Contact forces on a line: energy bounds for AAB, AAC and AABC with masses 1 : 3 : 2

Particles on a continuous line, at zero total momentum, have H = Σpᵢ²/2mᵢ − Σgᵢⱼ δ(xᵢ − xⱼ), with ħ = 1, masses m_A = 1, m_B = 3 and m_C = 2, and couplings g_AA = 0, g_AB = 1, g_AC = 2 and g_BC = 3. Like particles are bosons. Bound the bottom E of the spectrum of AAB, AAC and AABC, and test its stability.

Bounds given as decimals are rounded outwards (lower ones down, upper ones up), and decimal values of ε down. Percentages come from the printed numbers.

Pairs. If the kinetic energy is shared out as Σaᵢⱼpᵢⱼ², with pᵢⱼ conjugate to xᵢ − xⱼ, each attractive pair contributes at least −g²/4a. With μ the reduced mass, the naive a = 1/[2μ(N − 1)], for N particles, drops the pairs' overall motion, and Hall and Post's a = (mᵢ + mⱼ)/(2μΣm) does not. Their optimized version also mixes spectators' momenta into each pᵢⱼ (particles are numbered alphabetically). Percentages are gaps to the best upper bound, relative to its size.
For AAB, the attractive pairs AB get a = 1/3 and E ≥ 2 × (−3/4) = −3/2 (98%), or a = 8/15 and E ≥ 2 × (−15/32) = −15/16 (24%). With p₁₃ = (p₁ − p₃)/2 − (22/59)p₂, the shares can be a = 0.65596, rounded down, and E ≥ −0.7623 (0.85%).
For AAC, the attractive pairs AC get a = 3/8 and E ≥ 2 × (−8/3) = −16/3 (97%), or a = 9/16 and E ≥ 2 × (−16/9) = −32/9 (31%). With p₁₃ = (p₁ − p₃)/2 − (21/64)p₂, the shares can be a = 0.7281, rounded down, and E ≥ −2.747 (1.5%).
For AABC, the attractive pairs AB, AC and BC get a = (2/9, 1/4, 5/36) and E ≥ 2 × (−9/8) + 2 × (−4) − 81/5 = −529/20 (135%), or a = (8/21, 9/28, 25/84) and E ≥ 2 × (−21/32) + 2 × (−28/9) − 189/25 ≥ −15.10 (34%). With p₁₃ = (p₁ − p₃)/2 − (37/106)p₂ − (75/212)p₄, p₁₄ = (p₁ − p₄)/2 − (73/214)p₂ − (37/107)p₃ and p₃₄ = (p₃ − p₄)/2 + (1/64)(p₁ + p₂), the shares can be a = (0.2419, 0.4596, 0.3844), rounded down, and E ≥ −12.28 (9.0%).

Orderings. Cut space into the orderings of the particles, and split each contact's g into shares y and y′ for the two orderings that meet there. In one ordering, give the particles numbers u that step up by y from left to right. Completing the squares |∂ᵢΨ + 2mᵢuᵢΨ|², with Σmu shifted to 0, absorbs those shares and leaves the energy ε = −2[Σmu² − (Σmu)²/Σm], so E ≥ min ε. One choice is y = g/2. Another is Barta's, 2mᵢuᵢ = −∂ᵢ ln ψ for ψ = exp(−Σκᵢⱼ|xᵢ − xⱼ|) with κ = μg, and then ε is ψ's local energy. Mirror images are counted together.
For AAB, κ = 0 (AA) and 3/4 (AB).
ordering | ε for y = g/2 | 2mu from ψ | its ε
AAB | −3/5 | −3/4, −3/4, 3/2 | −15/16
ABA | −1 | −3/4, 0, 3/4 | −9/16
Halving is limited by ABA, where u = (0, 1/2, 1) and E ≥ −2[7/4 − (5/2)²/5] = −1 (32%). Barta's choice is limited by AAB, and gives E ≥ −15/16 (24%).
For AAC, κ = 0 (AA) and 4/3 (AC).
ordering | ε for y = g/2 | 2mu from ψ | its ε
AAC | −2 | −4/3, −4/3, 8/3 | −32/9
ACA | −4 | −4/3, 0, 4/3 | −16/9
Halving is limited by ACA, where u = (0, 1, 2) and E ≥ −2[6 − 4²/4] = −4 (48%). Barta's choice is limited by AAC, and gives E ≥ −32/9 (31%).
For AABC, κ = 0 (AA), 3/4 (AB), 4/3 (AC) and 18/5 (BC).
ordering | ε for y = g/2 | 2mu from ψ | its ε
AABC | −62/7 | −25/12, −25/12, −21/10, 94/15 | −14.90
AACB | −110/7 | −25/12, −25/12, −14/15, 51/10 | −8.90
ABAC | −52/7 | −25/12, −18/5, −7/12, 94/15 | −14.32
ABCA | −104/7 | −25/12, −18/5, 18/5, 25/12 | −9.75
ACAB | −82/7 | −25/12, −18/5, 7/12, 51/10 | −9.92
BAAC | −38/7 | −51/10, −7/12, −7/12, 94/15 | −14.50
Halving is limited by AACB, where u = (0, 0, 1, 5/2) and E ≥ −2[83/4 − (19/2)²/7] = −110/7 (40%). Barta's choice is limited by AABC, and gives E ≥ −14.90 (32%).

Best shares. Maximizing min ε, with y + y′ ≥ g at each contact, is a convex problem, whose solution is rounded here. The last column compares its multipliers with the orderings' probabilities in the best one-term trial state, each rounded so that they add up to 1. For AAB:
ordering | y | ε | probability
AAB | 0, 0.564 | −0.7635 | 0.564 / 0.530
ABA | 0.436, 0.436 | −0.7604 | 0.436 / 0.470
So E ≥ −0.7635, and with six decimals in y, E ≥ −0.7622 (0.83%, 0.05 s).
For AAC:
ordering | y | ε | probability
AAC | 0, 1.17 | −2.738 | 0.586 / 0.528
ACA | 0.83, 0.83 | −2.756 | 0.414 / 0.472
So E ≥ −2.756, and with six decimals in y, E ≥ −2.746 (1.5%, 0.1 s).
For AABC:
ordering | y | ε | probability
AABC | 0, 0.659, 1.635 | −11.35 | 0.193 / 0.175
AACB | 0, 0.733, 1.365 | −11.36 | 0.177 / 0.188
ABAC | 0.452, 0.341, 1.573 | −11.35 | 0.141 / 0.127
ABCA | 0.505, 1.5, 0.427 | −11.35 | 0.300 / 0.320
ACAB | 0.4, 1.267, 0.495 | −11.35 | 0.129 / 0.136
BAAC | 0.548, 0, 1.6 | −11.36 | 0.060 / 0.054
So E ≥ −11.36, and with six decimals in y, E ≥ −11.348 (0.75%, 0.03 s).

Upper bounds. The state exp(−Σ c × gap between neighbours) is continuous if each rate c depends only on the two groups that the gap separates, and an ordering then has weight Π1/c, as does its mirror image.
For AAB, ψ has c = 3/4 (A|AB) and 3/2 (B|AA), and the weighted mean of its ε gives E ≤ −3/4. Rates (0.79, 1.4) give −0.7540, and a sum of six such terms gives −0.7559 (0.2 s).
For AAC, ψ has c = 4/3 (A|AC) and 8/3 (C|AA), and the weighted mean of its ε gives E ≤ −8/3. Rates (1.4, 2.5) give −2.695, and a sum of six such terms gives −2.706 (0.4 s).
For AABC, ψ has c = 25/12 (A|ABC), 51/10 (B|AAC), 94/15 (C|AAB), 25/6 (AA|BC) and 341/60 (AB|AC), and the weighted mean of its unrounded ε gives E ≤ −11.16. Rates (2.3, 5.4, 5.8, 4.2, 5.8) give −11.236, and a sum of six such terms gives −11.263 (3.2 s).

Result. The same method bounds the fragments, whose energies are the break-up thresholds. For AAB, −0.7622 ≤ E ≤ −0.7559. The thresholds obey E(AB) ≥ −3/8 and E(AA) ≥ 0, so AAB is stable by at least 0.38. For AAC, −2.746 ≤ E ≤ −2.706. The thresholds obey E(AC) ≥ −4/3 and E(AA) ≥ 0, so AAC is stable by at least 1.3. For AABC, −11.348 ≤ E ≤ −11.263. The thresholds obey E(ABC) ≥ −8.340, E(BC) + E(AA) ≥ −5.400, E(AAC) ≥ −2.746 and E(AC) + E(AB) ≥ −1.709, and the rest are no lower than the last, so AABC is stable by at least 2.9.